Second-order bounds on the C13–N23 π bond order in porphine

Porphine, C₂₀H₁₄N₄, has the SMILES c1cc2cc3ccc(cc4ccc(cc5ccc(cc1n2)[nH]5)n4)[nH]3, whose order numbers its heavy atoms. It is held planar, with these (y, z) in Å and their images under y → −y and z → −z: C1 (−0.68, −4.26), C3 (1.09, −2.86), C4 (2.42, −2.44), C5 (2.90, −1.13), C6 (4.26, −0.69), N21 (0, −2.03), N22 (−2.12, 0). Hydrogens lie on the outer bisectors, with C–H = 1.09 Å and N–H = 1.01 Å. Ĥ is the Coulomb Hamiltonian of 26 π electrons (136 more are frozen) in 15 orbitals: π₁² π₂² π₃² π₄² π₅² π₆² π₇² π₈² π₉² π₁₀² π₁₁² π₁₂² π₁₃² of Hartree–Fock (RHF) in 6-31G, and the lowest 2 of the 11 virtual π combinations closest to the STO-3G space. Its rounded integrals define a finite-basis problem, not the continuum one. Energies are in Eh, with totals counted from E(RHF) = −982.850 Eh. The Fock levels are π₁ −0.594 (16% each on N22 and N24), π₂ −0.587 (19% each on N22 and N24), π₃ −0.548 (12% each on N21 and N23), π₄ −0.530 (11% each on N21 and N23), π₅ −0.440, π₆ −0.381, π₇ −0.373, π₈ −0.373, π₉ −0.369, π₁₀ −0.337, π₁₁ −0.331 (19% each on N21 and N23), π₁₂ −0.236, π₁₃ −0.232, π₁₄ 0.067 and π₁₅ 0.068. Percentages are uncertified weights of orbitals on atoms and, below, of vectors in excitations i → a of the RHF determinant (only the largest are listed).

ψ is the lowest of 1094 ¹Ag states (in D₂h), and A is the C13–N23 π bond order, ½(u†v + v†u) summed over spin, for their atomic p_x orbitals u and v, averaged over its D₂h images. Operators are projected on these states. Atomic orbitals are the valence STO-3G functions, projected on all valence π orbitals, inactive ones included, and Löwdin-orthogonalized. Enclose ⟨A⟩ in ψ with a width quadratic in the error of the trial states φ: Ritz vectors in the Hartree–Fock determinant's Krylov spaces. A sharp floor under the second level may be used. Bounds are rounded outwards. Widths are taken from the printed bounds; other table entries, intermediate steps and diagnostics use unrounded values.

As exceptions, shares of the width and ratios quoted in the text come from the printed numbers. The bound s on the sine of φ's angle to ψ is rounded up.

The one-electron matrix of A has the rounded eigenvalues −0.0494, −0.031, 0 (×11), 0.1694, 0.1695. Filling the unrounded ones from either end with 13 pairs gives A₋ = −0.161 ≤ A ≤ A₊ = 0.678. The second ¹Ag level (60% π₁₁ → π₁₄), rounded down, is β = 0.212. A verified Cholesky factorization of Ĥ − β plus a rank-one term proves that only ψ lies below it (this step needs the whole matrix, and is not timed below). Let E and a be the means in φ, r = (Ĥ − E)φ, σ = ‖r‖ and f = (A − a)φ. By Temple and Eckart, the sine of φ's angle to ψ is at most s = σ/√(σ² + (β − E)²).

For x ⊥ φ, subtracting [Ĥ, |x⟩⟨φ| − |φ⟩⟨x|] from A leaves ⟨A⟩ unchanged since ψ is an eigenstate (the hypervirial theorem). In φ, the mean becomes a′ = a − 2⟨r, x⟩ and the spread ρ = ‖f − Kx‖, where K is Ĥ − E projected off φ. Splitting ψ along and across φ then puts ⟨A⟩ between a′ ∓ 2sρ + s²(A∓ − a′ ∓ 2σ‖x‖), and solving Kx ≈ f removes the term linear in s.

Krylov 6 has E = −0.0355 and σ = 0.003536, so s = 0.003536/√(0.003536² + 0.2475²) ≈ 0.0143. It has a = 0.577401, ‖f‖ = 0.04122 and ⟨r, f⟩ = −1.49×10⁻⁵. On f, K has mean 0.50682 and root mean square 0.54249, so the best multiple is x = (0.50682/0.54249²) f = 1.72 f, with ρ = 0.04122×√(1 − (0.50682/0.54249)²) ≈ 0.0147. With x minimizing ρ among m vectors f, Kf, …:
m | ms | ρ | ‖x‖ | a′ | 2sρ | lower | upper
0 | – | 0.0412 | 0 | 0.577401 | 0.00118 | 0.5760 | 0.5786
1 | 3 | 0.0147 | 0.0710 | 0.577452 | 0.000420 | 0.5768 | 0.5779
2 | 9 | 0.00552 | 0.0878 | 0.577475 | 0.000158 | 0.57716 | 0.57766
4 | 16 | 0.00202 | 0.0930 | 0.577495 | 5.76×10⁻⁵ | 0.57728 | 0.57758
8 | 23 | 0.000110 | 0.0948 | 0.577507 | 3.14×10⁻⁶ | 0.57735 | 0.57754
16 | 33 | 6.22×10⁻⁷ | 0.0948 | 0.577507 | 1.78×10⁻⁸ | 0.57735 | 0.57753

At m = 8 the bounds are 0.577507 − 3.14×10⁻⁶ − 0.000204×(0.7385 + 0.00067) and 0.577507 + 3.14×10⁻⁶ + 0.000204×(0.1005 + 0.00067). The two terms in ρ are then 3.3% of the width, against 91% at m = 0. The last x is 55% π₃ → π₁₄ and 33% π₁₁ → π₁₄, and its largest contributions to a′ − a are 7.0×10⁻⁵ (π₁₁ → π₁₄) and 1.7×10⁻⁵ (π₃ → π₁₄).

Diagonalization gives 0.577505, from which these errors are counted. Each row uses the first m within 15% of its best width, and the last column divides its width by 0.00129, the distance from RHF's 0.57880 to the uncertified true 0.57751 (A₋ or A₊ marks a bound no better than that):
φ | dimension | σ | s | error of a | of the last a′ | width at m = 0 | m used | lower | upper | relative width
RHF | 1 | 0.154 | 0.589 | 0.0013 | 0.0020 | 0.39 | 1 | 0.29 | 0.64 | 270
Krylov 2 | 2 | 0.0671 | 0.268 | −0.00036 | 0.00041 | 0.11 | 2 | 0.519 | 0.591 | 56
Krylov 4 | 4 | 0.0143 | 0.0578 | −0.00028 | 1.8×10⁻⁵ | 0.014 | 8 | 0.5750 | 0.5779 | 2.2
Krylov 6 | 6 | 0.00354 | 0.0143 | −0.00010 | 2.1×10⁻⁶ | 0.0026 | 8 | 0.57735 | 0.57754 | 0.15
Krylov 8 | 8 | 0.00126 | 0.00511 | −2.4×10⁻⁵ | 2.9×10⁻⁷ | 0.00088 | 8 | 0.577484 | 0.577509 | 0.019

From Krylov 2 to Krylov 8, s falls 52-fold, the plain width 120-fold and the corrected one 2900-fold. The RHF value, 0.5788027, is first excluded by Krylov 4, and Krylov 8 proves that correlation in this space lowers ⟨A⟩ by 0.001293 to 0.001319. Of the uncertified shift, −0.00129, changes of occupation (chiefly π₆ −0.006, π₁₂ −0.050, π₁₃ −0.044, π₁₄ +0.061 and π₁₅ +0.057) supply −0.00184. The other 0.00055 is off-diagonal, A_pq times the density matrix, with its largest terms from π₃–π₁₄ (2×0.0242×0.00597 ≈ 0.00029), π₁₁–π₁₄ (2×0.0122×0.0106 ≈ 0.00026) and π₁₀–π₁₂ (2×0.00802×0.00273 ≈ 4.4×10⁻⁵).